Consistent marginals for the spin-½ Heisenberg distorted diamond chain

Each cell n ∈ ℤ has spins aₙ, bₙ and cₙ of length ½ (ħ = 1), and

H = Σₙ [−aₙ·bₙ − cₙ·aₙ₊₁ + 2 bₙ·cₙ + 0.25 (aₙ·cₙ + bₙ·aₙ₊₁)].

Bound the ground-state energy per cell, e, by requiring a cluster's density matrix to look translation invariant.

Gaps and percentages come from the printed, rounded numbers, unless stated otherwise.

On the consecutive sites a₁, b₁, c₁, a₂, b₂, c₂, a₃, b₃ (written a₁…b₃), sharing each term equally among its copies gives

K = −(1/3) (a₁·b₁ + a₂·b₂ + a₃·b₃) − (1/2) (c₁·a₂ + c₂·a₃) + b₁·c₁ + b₂·c₂ + (1/8) (a₁·c₁ + a₂·c₂ + b₁·a₂ + b₂·a₃),

whose translates add up to H. The lowest sectors of K begin at −1.783 for total spin 0 (14 multiplets), −1.8335 for 1 (28) and −1.720 for 2 (20). So e ≥ −1.8335 (bounds are verified and rounded outwards). Averaged over translations, the true state has the same reduced density matrix (marginal) on a₁…b₂ and a₂…b₃, and minimizing ⟨K⟩ under that condition raises the bound to −1.8171. To see what matters, each row below requires one more operator to have the same mean on all its copies in the cluster. Each was picked for its gain and simplicity, from up to 13 tried at that step. Any last rows that gained almost nothing are left out.

operator | copies' means in the previous optimal density matrix | e ≥ | part of the full gain so far | lost if only this row is dropped (from unrounded values)
aₙ·bₙ | 0.19, 0.15, 0.24 | −1.8194 | 86% | 33%
(bₙ·aₙ₊₁)(cₙ·bₙ₊₁) | −0.060, −0.070 | −1.8188 | 90% | 4%
aₙ·bₙ₊₁ | −0.161, −0.126 | −1.8185 | 91% | 5%
(aₙ·cₙ)(bₙ·aₙ₊₁) | 0.201, 0.230 | −1.8178 | 96% | 4%
bₙ·cₙ | −0.660, −0.655 | −1.8177 | 96% | 0.9%

The multipliers of these conditions add terms that cancel between translates. Rounded, they give the certificate

K′ = −0.34 a₁·b₁ − 0.62 a₂·b₂ − 0.04 a₃·b₃ − 0.5 c₁·a₂ − 0.5 c₂·a₃ + 0.94 b₁·c₁ + 1.06 b₂·c₂ + 0.125 a₁·c₁ + 0.125 a₂·c₂ + 0.125 b₁·a₂ + 0.125 b₂·a₃ + 0.14 (b₁·a₂)(c₁·b₂) − 0.14 (b₂·a₃)(c₂·b₃) − 0.04 a₁·b₂ + 0.04 a₂·b₃ − 0.04 (a₁·c₁)(b₁·a₂) + 0.04 (a₂·c₂)(b₂·a₃).

The lowest sectors of K′ begin at −1.813 for total spin 0, −1.8179 for 1 and −1.673 for 2. So e ≥ −1.8179. The last row's −1.8177 uses the multipliers before rounding, and the full −1.8171 uses all the conditions, in separate certificates.

Matrix-product states of bond dimension χ give e ≤ −1.771 (χ = 2), −1.799 (χ = 4), −1.802 (χ = 8) and −1.803 (χ = 16 to 32). The best product state found has −1.125, so the correlation energy is about 0.678. The table's three lower bounds impose no condition, equal means for the terms of H, and equal marginals. The gap from the third to −1.803 is given relative to the correlation energy.

best cluster tried of each length | states | no condition | terms of H | marginals | gap | time
a₁…a₂ | 16 | −1.875 | −1.875 | −1.875 | 11% | 0.03 s
a₁…b₂ | 32 | −1.863 | −1.856 | −1.856 | 7.8% | 0.06 s
a₁…c₂ | 64 | −1.894 | −1.856 | −1.856 | 7.8% | 0.07 s
a₁…a₃ | 128 | −1.821 | −1.8194 | −1.8194 | 2.4% | 0.1 s
a₁…b₃ | 256 | −1.8335 | −1.819 | −1.8171 | 2.1% | 0.2 s
a₁…c₃ | 512 | −1.839 | −1.817 | −1.816 | 1.9% | 0.2 s
b₁…b₄ | 1024 | −1.847 | −1.817 | −1.815 | 1.8% | 0.4 s
a₁…b₄ | 2048 | −1.830 | −1.815 | −1.815 | 1.8% | 1 s
a₁…c₄ | 4096 | −1.838 | −1.815 | −1.815 | 1.8% | 9 s

Hence −1.815 ≤ e ≤ −1.803. The lower bound comes from the marginals on a₁…b₄, by a separate certificate that is not printed. On a₁…c₄, operators outside H add nothing to the digits of −1.815.

uncertified mean | optimum on 8 spins | on 12 | trial state
aₙ·bₙ | 0.185 | 0.184 | 0.179
cₙ·aₙ₊₁ | 0.186 | 0.184 | 0.179
bₙ·cₙ | −0.658 | −0.660 | −0.661
aₙ·cₙ | −0.259 | −0.255 | −0.246
bₙ·aₙ₊₁ | −0.261 | −0.255 | −0.246
(bₙ·aₙ₊₁)(cₙ·bₙ₊₁) | −0.060 | −0.059 | −0.057
aₙ·bₙ₊₁ | −0.152 | −0.147 | −0.124
(aₙ·cₙ)(bₙ·aₙ₊₁) | 0.214 | 0.208 | 0.184

The optimum has entropy 1.69 bits on a₁…b₃ but 2.06 on a₁…b₂, a drop that no translation-invariant state can have. On a₁…c₄ the drop is 1.2 bits.

With coefficient g on O = aₙ·cₙ + bₙ·aₙ₊₁, equal marginals within b₁…b₄ and freshly optimized trial states with χ ≤ 16 give:

g | e ≥ | e ≤ | product state | gap | ⟨O⟩ at the optimum | in the trial state
0.125 | −1.7537 | −1.7450 | −1.0625 | 1.3% | −0.463 | −0.445
0.25 | −1.815 | −1.803 | −1.125 | 1.8% | −0.512 | −0.492
0.375 | −1.882 | −1.867 | −1.188 | 2.2% | −0.558 | −0.536
0.5 | −1.955 | −1.937 | −1.250 | 2.6% | −0.601 | −0.576
0.75 | −2.114 | −2.090 | −1.375 | 3.4% | −0.672 | −0.648